Entropy of a four-state model with exclusions on the square lattice

Each site of the infinite square lattice is in one of the states a, b, c, d. Nearest neighbours may not form the pairs ad, bb, cc or cd, in either order. All allowed configurations have weight 1. Bound κ = lim Z^(1/N), where Z sums these weights on a rectangle of N sites with free boundaries. The entropy per site is ln κ.

Bounds are rounded outwards (lower ones down, upper ones up). Gaps and percentages come from the printed numbers.

Let λₙ and μₙ be the growth factors of Z per row on an open strip and on a cylinder, with rows of n sites. Building Z column by column instead uses a matrix S that is symmetric, because the weights are mirror symmetric. Rayleigh's principle for S, with half of a strip as trial vector, gives κ^(n−m) ≥ λₙ/λₘ for odd m < n, and tr Sⁿ gives κⁿ ≤ μₙ for even n (Calkin–Wilf).

Each growth factor is the top eigenvalue of a transfer matrix T. Rows equivalent under spatial symmetry form one class. Entry (i, j) sums the weights of all rows of class j that can follow one of class i. Rows that are forbidden, or that nothing can follow, are left out.

Strip of 1, on a, b, c, d: T = [1 1 1 0; 1 0 1 1; 1 1 0 0; 0 1 0 1] has the characteristic factor x⁴ − 2x³ − 3x² + 3x + 2, so λ₁ ≈ 2.5962.
Strip of 2, on aa, ab, ac, bc, bd, dd: T = [1 2 2 2 0 0; 1 1 2 1 1 0; 1 2 1 1 0 0; 1 1 1 1 1 0; 0 1 0 1 1 1; 0 0 0 0 2 1] maps (30, 24, 22, 20, 11, 5) to (162, 129, 120, 107, 60, 27), so 107/20 ≤ λ₂ ≤ 60/11. Numerically, λ₂ ≈ 5.3996. Closing it changes nothing, so μ₂ = λ₂.
Strip of 3, on aaa, aab, aac, aba, abc, abd, aca, acb, bab, bac, bcb, bdb, bdd, cac, cbc, cbd, dbd, ddd: T = [1 2 2 1 2 0 1 2 1 2 1 0 0 1 1 0 0 0; 1 1 2 1 2 1 1 1 0 1 0 0 0 1 1 1 0 0; 1 2 1 1 1 0 1 2 1 1 1 0 0 0 0 0 0 0; 1 2 2 0 0 0 1 2 1 2 1 1 0 1 0 0 0 0; 1 2 1 0 0 0 1 2 1 1 1 1 0 0 0 0 0 0; 0 1 0 0 0 0 0 1 1 1 1 1 1 0 0 0 0 0; 1 2 2 1 2 0 0 0 1 2 0 0 0 1 1 0 0 0; 1 1 2 1 2 1 0 0 0 1 0 0 0 1 1 1 0 0; 1 0 2 1 2 2 1 0 0 0 0 0 0 1 1 2 1 0; 1 1 1 1 1 1 1 1 0 1 0 0 0 0 0 0 0 0; 1 0 2 1 2 2 0 0 0 0 0 0 0 1 1 2 1 0; 0 0 0 1 2 2 0 0 0 0 0 0 0 0 1 2 1 1; 0 0 0 0 0 1 0 0 0 0 0 0 1 0 0 1 1 1; 1 2 0 1 0 0 1 2 1 0 1 0 0 0 0 0 0 0; 1 2 0 0 0 0 1 2 1 0 1 1 0 0 0 0 0 0; 0 1 0 0 0 0 0 1 1 0 1 1 1 0 0 0 0 0; 0 0 0 0 0 0 0 0 1 0 1 1 2 0 0 0 0 1; 0 0 0 0 0 0 0 0 0 0 0 1 2 0 0 0 1 1] maps (293, 226, 217, 235, 189, 92, 226, 191, 196, 157, 176, 101, 22, 168, 157, 78, 46, 18) to (3411, 2635, 2523, 2742, 2200, 1069, 2627, 2218, 2277, 1826, 2051, 1174, 256, 1960, 1826, 912, 535, 209), so 209/18 ≤ λ₃ ≤ 912/78. Numerically, λ₃ ≈ 11.639.
Cylinder of 3, on aaa, aab, aac, abc, bdd, ddd: T = [1 3 3 6 0 0; 1 2 3 4 0 0; 1 3 2 4 0 0; 1 2 2 3 0 0; 0 0 0 0 2 1; 0 0 0 0 3 1] has the characteristic factor x³ − 9x² − 5x + 1, so μ₃ ≈ 9.5145.
Cylinder of 4, on aaaa, aaab, aaac, aabc, abab, abac, abcb, abdb, acac, acbc, bcbc, bcbd, bdbd, bddd, dddd: T = [1 4 4 8 2 4 4 0 2 4 2 0 0 0 0; 1 3 4 6 1 3 2 1 2 3 1 1 0 0 0; 1 4 3 6 2 3 3 0 1 2 1 0 0 0 0; 1 3 3 5 1 2 2 1 1 2 1 1 0 0 0; 1 2 4 4 1 2 2 2 2 2 1 2 1 0 0; 1 3 3 4 1 3 1 1 1 1 0 0 0 0 0; 1 2 3 4 1 1 2 2 1 2 1 2 1 0 0; 0 1 0 2 1 1 2 2 0 1 1 2 1 1 0; 1 4 2 4 2 2 2 0 1 2 1 0 0 0 0; 1 3 2 4 1 1 2 1 1 2 1 1 0 0 0; 1 2 2 4 1 0 2 2 1 2 1 2 1 0 0; 0 1 0 2 1 0 2 2 0 1 1 2 1 1 0; 0 0 0 0 1 0 2 2 0 0 1 2 1 2 1; 0 0 0 0 0 0 0 1 0 0 0 1 1 3 1; 0 0 0 0 0 0 0 0 0 0 0 0 2 4 1] maps (178, 139, 135, 115, 120, 99, 105, 54, 110, 99, 95, 50, 30, 7, 4) to (4056, 3168, 3084, 2610, 2735, 2245, 2391, 1237, 2515, 2261, 2157, 1138, 681, 159, 92), so 2245/99 ≤ μ₄ ≤ 92/4. Numerically, μ₄ ≈ 22.774.

Each eigenvalue lies between a Rayleigh quotient and the largest ratio (Tv)ᵢ/vᵢ of a positive vector (Collatz–Wielandt), and what follows uses those enclosures unrounded, or the exact values. The table takes the best m, and gives the least gap so far in ln κ over the entropy, Δ ≈ 0.774 per site. The time at n = 5 includes finding μ₅.
n | m | κ ≥ | κ ≤ | gap/Δ | time
2 | 1 | 2.0798 | 2.3237 | 14% | <0.01 s
3 | 1 | 2.1173 | – | 12% | <0.01 s
4 | 3 | 2.1654 | 2.1846 | 1.1% | <0.01 s
5 | 3 | 2.1663 | – | 1.1% | 0.01 s
6 | 5 | 2.1676 | 2.1715 | 0.23% | 0.04 s
7 | 5 | 2.1677 | – | 0.23% | 0.04 s
8 | 7 | 2.1677 | 2.1689 | 0.072% | 1 s
9 | 7 | 2.1677 | – | 0.072% | 1 s

Parity matters here: μ₃^(1/3) = 2.119 is below κ.

Altogether 2.1677 ≤ κ ≤ 2.1689, so 0.77366 ≤ ln κ ≤ 0.77423. Averaging each interaction independently, like Pauling, gives κ ≈ 4 × (5/8)² = 1.5625, whose logarithm lies 42% of Δ below the lower bound.